Three different atoms in a one-dimensional trap

Atoms A, B and C of masses 4, 6 and 3 move on a continuous line, each in a harmonic trap with ħ = ω = 1. Pairs repel by gδ(x − x′), with g(AB) = 2, g(AC) = 5 and g(BC) = 2. E is the third level of even parity of the internal motion, without the centre of mass's ½.

Bounds are rounded outwards (lower ones down, upper ones up). Gaps come from the printed numbers.

In mass-scaled coordinates this is a plane oscillator, where a pair of reduced mass μ makes a δ line of strength γ = g√μ: 2√(12/5) = 3.0984 for AB, 5√(12/7) = 6.5465 for AC and 2√2 = 2.8284 for BC. Each ordering fills a wedge of angle φ, with cos²φ = (12/5) × (12/7)/4² = 9/35 (59.530°) for BAC, cos²φ = (12/5) × 2/6² = 2/15 (68.583°) for ABC and cos²φ = (12/7) × 2/3² = 8/21 (51.887°) for ACB. Free levels are 1, 3, 3, 3, 5, 5, 5, 5, …, and hard cores on all three pairs give 1 + 180°/51.887° in ACB, so 3 ≤ E ≤ 4.470.

In the free states with (2, 0), (1, 1) and (0, 2) quanta along and across AB, √π V = 3.0984 × [[1, 0, 0], [0, 0, 0], [0, 0, 1/2]] + 6.5465 × [[0.3420, −0.0706, 0.2865], [−0.0706, 0.5731, 0.3797], [0.2865, 0.3797, 0.5849]] + 2.8284 × [[59/150, 0.1442, 13/75], [0.1442, 26/75, −0.3846], [13/75, −0.3846, 19/25]] ≈ [[6.450, −0.054, 2.366], [−0.054, 4.732, 1.398], [2.366, 1.398, 7.528]], with eigenvalues 3.636, 5.422 and 9.652, so first order estimates 3 + 5.422/√π = 6.059, beyond even the hard-core value.

Weinstein weakens each line by letting it act on only n Hermite modes. With G their free resolvent, each negative eigenvalue of 1/γ + G(ε) is a level lifted above ε. Take ε = 3.36 and the mode exp(−x²/2), which leaves 2.86 for the motion across. On one line G = Γ(−1.18)/2Γ(−0.68) = −0.65415. Between lines √π G = Σⱼ C(2j, j) 4⁻ʲ cos²ʲφ/(2j + 1 − ε):
AB and AC: −1/2.36 − (9/70)/0.36 + (243/9800)/1.64 + 0.00531/3.64 + 0.00120/5.64 + …, so the whole series gives G = −0.43106
AB and BC: −1/2.36 − (1/15)/0.36 + (1/150)/1.64 + (1/1350)/3.64 + 8.64×10⁻⁵/5.64 + …, so G = −0.34113
AC and BC: −1/2.36 − (4/21)/0.36 + (8/147)/1.64 + (160/9261)/3.64 + (160/27783)/5.64 + …, so G = −0.51540.
On AB, AC and BC, 1/γ + G = [[0.32275 − 0.65415, −0.43106, −0.34113], [−0.43106, 0.15275 − 0.65415, −0.51540], [−0.34113, −0.51540, 0.35355 − 0.65415]], with eigenvalues −1.25, −0.0045 and 0.125. Of four free levels under 3.36, two can stay, so E ≥ 3.36. At 3.41, [[−0.226, −0.401, −0.323], [−0.401, −0.396, −0.473], [−0.323, −0.473, −0.195]] lifts one of four, too few.

Rayleigh–Ritz with polynomials in each wedge's polar coordinates gives upper bounds. Gaps are relative to the shift from 3, about 1.03.
n | trial functions | lower | upper | gap | time
1 | hard cores | 3.36 | 4.47 | 108% | 0.10 s
2 | 19 | 4.02 | 4.13 | 11% | 0.12 s
4 | 61 | 4.02808 | 4.02822 | 0.014% | 0.13 s
8 | 127 | 4.028172 | 4.028201 | 0.0028% | 0.20 s
16 | 271 | 4.0281916 | 4.0282002 | 0.00083% | 0.36 s
32 | 433 | 4.0281974 | 4.0282002 | 0.00027% | 0.80 s
So 4.0281974 ≤ E ≤ 4.0282002. Eight modes give 3.941 without AB (whose trial ⟨V⟩ is 0.050), 3.893 without AC (whose trial ⟨V⟩ is 0.103) and 3.825 without BC (whose trial ⟨V⟩ is 0.173).

The same methods enclose the other low levels of this symmetry.
level | free | bounds (lower at n = 8) | all cores hard
lowest | 1 | [3.0174, 3.0185] | 1 + 180°/68.583° ≈ 3.625 in ABC
second | 3 | [3.721492, 3.721519] | 1 + 180°/59.530° ≈ 4.024 in BAC
fourth | 3 | [4.9019, 4.9061] | 3 + 180°/68.583° ≈ 5.625 in ABC
fifth | 5 | [5.622564, 5.622576] | 3 + 180°/59.530° ≈ 6.024 in BAC
sixth | 5 | [5.714760, 5.714841] | 1 + 360°/68.583° ≈ 6.249 in ABC

Scaling all couplings:
g(AB), g(AC), g(BC) | lower at n = 16 | upper
0.2, 0.5, 0.2 | 3.2607361 | 3.2607396
1, 2.5, 1 | 3.776976 | 3.776990
4, 10, 4 | 4.2167012 | 4.2167046
20, 50, 20 | 4.4122032 | 4.4122036